Ground state of 3 logarithmic charges on the interval (−2, 3) beside 3 fixed charges

3 classical unit charges move on the interval (−2, 3), with the pair energy −ln|x − x′|. Each also has the energy U(x) = −(1/2) ln|x + 2| − (3/2) ln|x| − 3 ln|x − 3|, from a charge 1/2 fixed at −2, a charge 3/2 fixed at 0 and a charge 3 fixed at 3. Find the lowest energy E₀, and how many charges lie on each side of 0.

Bounds, including the cost of any other n, are rounded outwards (lower ones down, upper ones up). Gaps come from the printed bounds.

With the order fixed, and the number n of charges left of 0, every term is convex, so the energy lies above its tangent plane and a stationary point is that sector's minimum. Following Stieltjes, let y = Π(x − x_i). The force on x_i from the other mobile charges is y″/(2y′), and must equal U′ = −(1/2)/(x + 2) − (3/2)/x − 3/(x − 3). So (x³ − x² − 6x)y″ + (10x² + 6x − 18)y′ vanishes at all 3 zeros of y, and is a multiple of y. The leading power fixes the factor as 36x + λ, with λ still free.

Moving 36xy to the left leaves a tridiagonal eigenvalue problem for λ:
1 ↦ −36x
x ↦ −26x² + 6x − 18
x² ↦ −14x³ + 10x² − 48x
x³ ↦ 12x³ − 90x²
The leading minors of λ minus this matrix, by the three-term recursion, are
λ
λ² − 6λ − 648
λ³ − 16λ² − 1836λ + 6480
λ⁴ − 28λ³ − 2904λ² + 36072λ + 738720

The last has 4 real roots. Each gives a y with a different n, as isolating its zeros in interval arithmetic shows, so every sector is covered. Σx and E use the unrounded zeros.
λ | Σx | zeros | n | E, at least
−45.464 | −4.105 | −1.89, −1.449, −0.765 | 3 | −11.9494
−11.499 | −1.678 | −1.852, −1.24, 1.413 | 2 | −13.412275
22.691 | 0.764 | −1.768, 0.801, 1.73 | 1 | −11.6757
62.273 | 3.591 | 0.479, 1.164, 1.948 | 0 | −6.3521
Each sector attains its E, so −13.412275 ≤ E₀ ≤ −13.412274, with n = 2. Any other n costs at least 1.4 more. For n = 2, y ≈ x³ + 1.678x² − 2.074x − 3.246.

Cluster bounds, for comparison. Averaging over all subsets of m charges, E is 6/(m(m − 1)) times the mean energy of a subset in the weaker field tU, with t = (m − 1)/2. The same equation gives a subset's minimum. The last column is the gap per pair, relative to the unit coupling.
m | t | best positions | minimum | factor | lower bound | gap
2 | 1/2 | −1.764, 1.389 | −4.82155 | 3 | −14.465 | 35%